Two-electron density-matrix bounds for cyanic acid (HOCN), (12e, 11o)

The model geometry is planar Cs, with these bond lengths in Å: C–O 1.29; C–N 1.16; O–H 0.96. Angles: O–C–N 180°, H–O–C 112°. H is the Coulomb Hamiltonian of 12 electrons in the 11 natural orbitals of a ¹A′ CASSCF/cc-pVDZ solution, with 5 inner orbitals (5 a′) kept full. This finite model is defined by its integrals in double precision, and its lower bounds say nothing about the continuum.

Orbitals (Cs labels; main atomic weights):
1 (a″): O 2pπ
2 (a′): σ(C–O, C–N); C 2s 31%, N 2p 30%, O 2p 29%
3 (a′): σ(O–H); O 2p 57%, H 1s 22%
4 (a′): σ(C–O, C–N); O 2p 41%, C 2p 34%
5 (a″): π(C–N); N 2p 58%, C 2p 37%
6 (a′): in-plane π(C–N); N 2p 53%, C 2p 43%
7 (a′): in-plane π*(C–N); C 2p 51%, N 2p 46%
8 (a″): π*(C–N); C 2p 52%, N 2p 40%
9 (a′): σ*(C–O, C–N); C 2s 54%, O 2p 16%
10 (a′): σ*(O–H); H 1s 59%, O 2p 21%, non-valence 12%
11 (a′): σ*(C–O, C–N); C 2p 43%, N 2s 15%, N 2p 14%, non-valence 12%

The determinant Φ with occupations |22222200000⟩ lies at −167.7365 hartree. E is H's lowest singlet eigenvalue, in millihartree (mEh) from there, and −E will be called the correlation energy. How closely does each positivity condition bound E, and what does it forbid?

Energy bounds are rounded outwards (lower ones down, upper ones up). The gaps and percentages that follow come from the printed numbers, and are rounded down where marked ≥.

⟨H⟩ is linear in the one- and two-electron density matrices (the moments), so its minimum under conditions that every state obeys is a lower bound, here certified in interval arithmetic. The minimizing moments are called the optimum. With annihilators a, occupations n = a†a and their total N, ⟨B†B⟩ ≥ 0 for any linear combination B of monomials aa (D), a†a† (Q) or a†a (G). For aaa (T1) or a†aa (T2), the three-electron terms cancel in ⟨B†B + BB†⟩ ≥ 0. The moments are spin-invariant, and obey the sum rules ⟨X(N − 12)⟩ = ⟨XS_z⟩ = 0 for X = 1 or a†a. So the 12 electrons form 21 singlet and 45 triplet pairs, and the 10 holes 15 and 30. The 2,041 distinct moments fill blocks of these sizes.
operators | A′ | A″
D, Q, spin 0 | 42 | 24
D, Q, spin 1 | 31 | 24
G, spin 0 | 73 | 48
G, spin 1 | 73 | 48
T1, spin 1/2 | 240 | 200
T1, spin 3/2 | 80 | 85
T2, spin 1/2 | 728 | 603
T2, spin 3/2 | 320 | 285

H couples Φ by V = 241 mEh to a function with occupations |22221111000⟩ that lies Δ = 1247 above it, so those two alone reach about Δ/2 − √(V² + Δ²/4) = −45. Full CI (30,744 ¹A′ functions) gives a state Ψ with the leading weights |22222200000⟩ 0.911, |22221111000⟩ 0.017, |22222020000⟩ 0.014, |22220202000⟩ 0.012, |22022200020⟩ 0.0048, |21222110100⟩ 0.0033 and occupations 1.992, 1.981, 1.979, 1.976, 1.947, 1.940, 0.061, 0.060, 0.032, 0.021, 0.013. Ψ proves E ≤ −185.902 and is numerically exact, so a lower bound's gap to that is its own slack. Among cheaper upper bounds, CISD (268 functions) gives −170.8, CISDT (1,780 functions) gives −172.4 and CISDTQ (6,862 functions) gives −185.31.

In the ladder, Pauli caps each spin orbital at one electron. An eigenvalue is the least value of a condition's mean square over B with coefficients of norm 1, and the last column has those below −10⁻⁵ of the next two conditions, at each optimum.
conditions | E ≥ | gap | gap over −E | seconds | eigenvalues
D | −16758 | 16572.098 | 8914% | 2.6 | Q −5.0, G −30
D+Pauli | −12889 | 12703.098 | 6833% | 2.8 | Q −1.0, G −10
DQ | −2661 | 2475.098 | 1331% | 2.5 | G −3.7, T1 −0.50
DG | −222.1 | 36.198 | 19% | 3.3 | Q −0.050, T1 −0.048
DQG | −208.6 | 22.698 | 12% | 4.3 | T1 −0.0087, T2 −0.013
DQG+T1 | −197.36 | 11.458 | 6.2% | 9.0 | T2 −0.0057
DQG+T2 | −187.144 | 1.242 | 0.67% | 100 | –
DQG+T1+T2 | −187.144 | 1.242 | 0.67% | 106 | –

D alone lets orbital 2 [σ(C–O, C–N)] hold 4.37 electrons, and Pauli closes 23% of the D gap.

The D+Pauli optimum violates Q, for example on orbital 1 [O 2pπ]. For B = a†₁↑a†₁↓, B†B = (1−n₁↑)(1−n₁↓) = 1 − n₁↑ − n₁↓ + n₁↑n₁↓ has the mean 0.001 in Ψ, but −0.879 in that optimum. In all, Q closes 81% of the D+Pauli gap. Imposing this inequality alone gives E ≥ −12439, or 4.4% of the gain from Q.

The DQ optimum violates G, for example on orbitals 1 [O 2pπ], 5 [π(C–N)] and 11 [σ*(C–O, C–N)]. Take B₁ = a†₁₁↑a₅↓ and B₂ = a†₁₁↑a₁↓.
rounded mean of | Ψ | DQ
B₁†B₁ = n₅↓(1−n₁₁↑) = n₅↓ − n₅↓n₁₁↑ | 0.968 | −0.126
B₂†B₂ = n₁↓(1−n₁₁↑) = n₁↓ − n₁↓n₁₁↑ | 0.990 | −0.132
B₁†B₂ = (1 − n₁₁↑)a†₅↓a₁↓ | 0.000 | 0.608
The last column's −0.132 for B₂ is already impossible, and the cross term makes it worse. For B = B₁ − B₂, ⟨B†B⟩ = −0.126 − 0.132 − 2×0.608 = −1.474, against 1.958 in Ψ. In all, G closes 99.1% of the DQ gap. Imposing this 2×2 block alone gives E ≥ −2656, or 0.2% of the gain from G. All of G on these 3 orbitals gives E ≥ −2648, or 0.5% of that gain.

The DG optimum violates Q, for example on orbitals 6 [in-plane π(C–N)] and 7 [in-plane π*(C–N)]. Take B₁ = a†₇↑a†₇↓ and B₂ = a†₆↑a†₆↓.
rounded mean of | Ψ | DG
B₁†B₁ = (1−n₇↑)(1−n₇↓) = 1 − n₇↑ − n₇↓ + n₇↑n₇↓ | 0.956 | 0.957
B₂†B₂ = (1−n₆↑)(1−n₆↓) = 1 − n₆↑ − n₆↓ + n₆↑n₆↓ | 0.017 | 0.015
B₁†B₂ = a₇↓a₇↑a†₆↑a†₆↓ = a†₆↑a†₆↓a₇↓a₇↑ | −0.122 | −0.140
In the last column the cross term's size exceeds the Cauchy–Schwarz limit √(0.957×0.015) = 0.120. For B = B₁ + 6B₂, ⟨B†B⟩ = 0.957 + 36×0.015 − 12×0.140 = −0.183, against 0.104 in Ψ. In all, Q closes 37% of the DG gap. Imposing this 2×2 block alone gains next to nothing. All of Q on these 2 orbitals gains next to nothing.

The DQG optimum violates T1, for example on orbitals 4 [σ(C–O, C–N)] and 9, 11 [σ*(C–O, C–N)]. For B = a₁₁↑a₉↑a₄↑ (braces are anticommutators), {B†, B} = n₄↑n₉↑n₁₁↑ + (1−n₄↑)(1−n₉↑)(1−n₁₁↑) = 1 − n₄↑ − n₉↑ − n₁₁↑ + n₄↑n₉↑ + n₄↑n₁₁↑ + n₉↑n₁₁↑ has the mean 0.0007 in Ψ, but −0.0014 in that optimum. In all, T1 closes 50% of the DQG gap. Imposing this inequality alone gives E ≥ −208.4, or 1.8% of the gain from T1. All of T1 on these 3 orbitals gives E ≥ −208.4, or 1.8% of that gain.

The DQG optimum violates T2, for example on orbitals 3 [σ(O–H)], 8 [π*(C–N)] and 10 [σ*(O–H)]. Take B₁ = a†₈↑a₁₀↑a₃↑ and B₂ = a†₈↓a₁₀↑a₃↓.
rounded mean of | Ψ | DQG
{B₁†, B₁} = n₃↑(1−n₈↑)n₁₀↑ + (1−n₃↑)n₈↑(1−n₁₀↑) = n₈↑ − n₃↑n₈↑ + n₃↑n₁₀↑ − n₈↑n₁₀↑ | 0.0023 | 0.0012
{B₂†, B₂} = n₃↓(1−n₈↓)n₁₀↑ + (1−n₃↓)n₈↓(1−n₁₀↑) | 0.0038 | 0.0001
{B₁†, B₂} = −[n₁₀↑ + (1−n₁₀↑)]a†₃↑a†₈↓a₈↑a₃↓ = −a†₃↑a†₈↓a₈↑a₃↓ | −0.0003 | −0.0024
In the last column the cross term's size exceeds the Cauchy–Schwarz limit √(0.0012×0.0001) = 0.0003. For B = B₁ + B₂, ⟨B†B + BB†⟩ = 0.0012 + 0.0001 − 2×0.0024 = −0.0035, against 0.0055 in Ψ. In all, T2 closes 95% of the DQG gap. Imposing this 2×2 block alone gains next to nothing. All of T2 on these 3 orbitals gains next to nothing.

T2 closes 89% of the DQG+T1 gap. Its eigenvalue −0.0057 at that optimum belongs to B = 0.41 n₅↑a₈↑ + 0.29 n₅↓a₈↑ + 0.29 a†₆↑a₇↑a₅↑ − 0.28 n₁↑a₈↑ − 0.22 n₁↓a₈↑ + …

The optima's moments, here and above, are uncertified. In this selection, n with no arrow counts both spins, and S is an orbital's spin.
rounded mean of | Ψ | DQG+T1+T2 | DQG+T1 | DQG | DQ
n₁ | 1.992 | 1.992 | 1.988 | 1.985 | 1.134
n₂ | 1.981 | 1.980 | 1.978 | 1.975 | 1.112
n₃ | 1.979 | 1.978 | 1.977 | 1.975 | 1.046
n₄ | 1.976 | 1.975 | 1.974 | 1.973 | 1.034
n₅ | 1.947 | 1.946 | 1.941 | 1.939 | 1.398
n₆ | 1.940 | 1.939 | 1.933 | 1.931 | 1.143
n₇ | 0.061 | 0.062 | 0.068 | 0.074 | 1.036
n₈ | 0.060 | 0.061 | 0.063 | 0.067 | 1.203
n₉ | 0.032 | 0.033 | 0.039 | 0.038 | 1.048
n₁₀ | 0.021 | 0.021 | 0.025 | 0.026 | 0.993
n₁₁ | 0.013 | 0.013 | 0.014 | 0.015 | 0.853
a†₇↑a†₇↓a₆↓a₆↑ | −0.122 | −0.123 | −0.129 | −0.131 | 0.000
a†₈↑a†₈↓a₅↓a₅↑ | −0.110 | −0.112 | −0.115 | −0.115 | −0.026
a†₁₀↑a†₁₀↓a₃↓a₃↑ | −0.072 | −0.072 | −0.075 | −0.079 | 0.026
S₅·S₈ | −0.015 | −0.014 | −0.015 | −0.015 | −0.001
S₆·S₇ | −0.015 | −0.014 | −0.015 | −0.014 | −0.021

So −187.144 ≤ E ≤ −185.902. CISD provably holds at least 170.8/208.6 ≥ 81.8% of the correlation energy by DQG, and 170.8/187.144 ≥ 91.2% by DQG+T1+T2.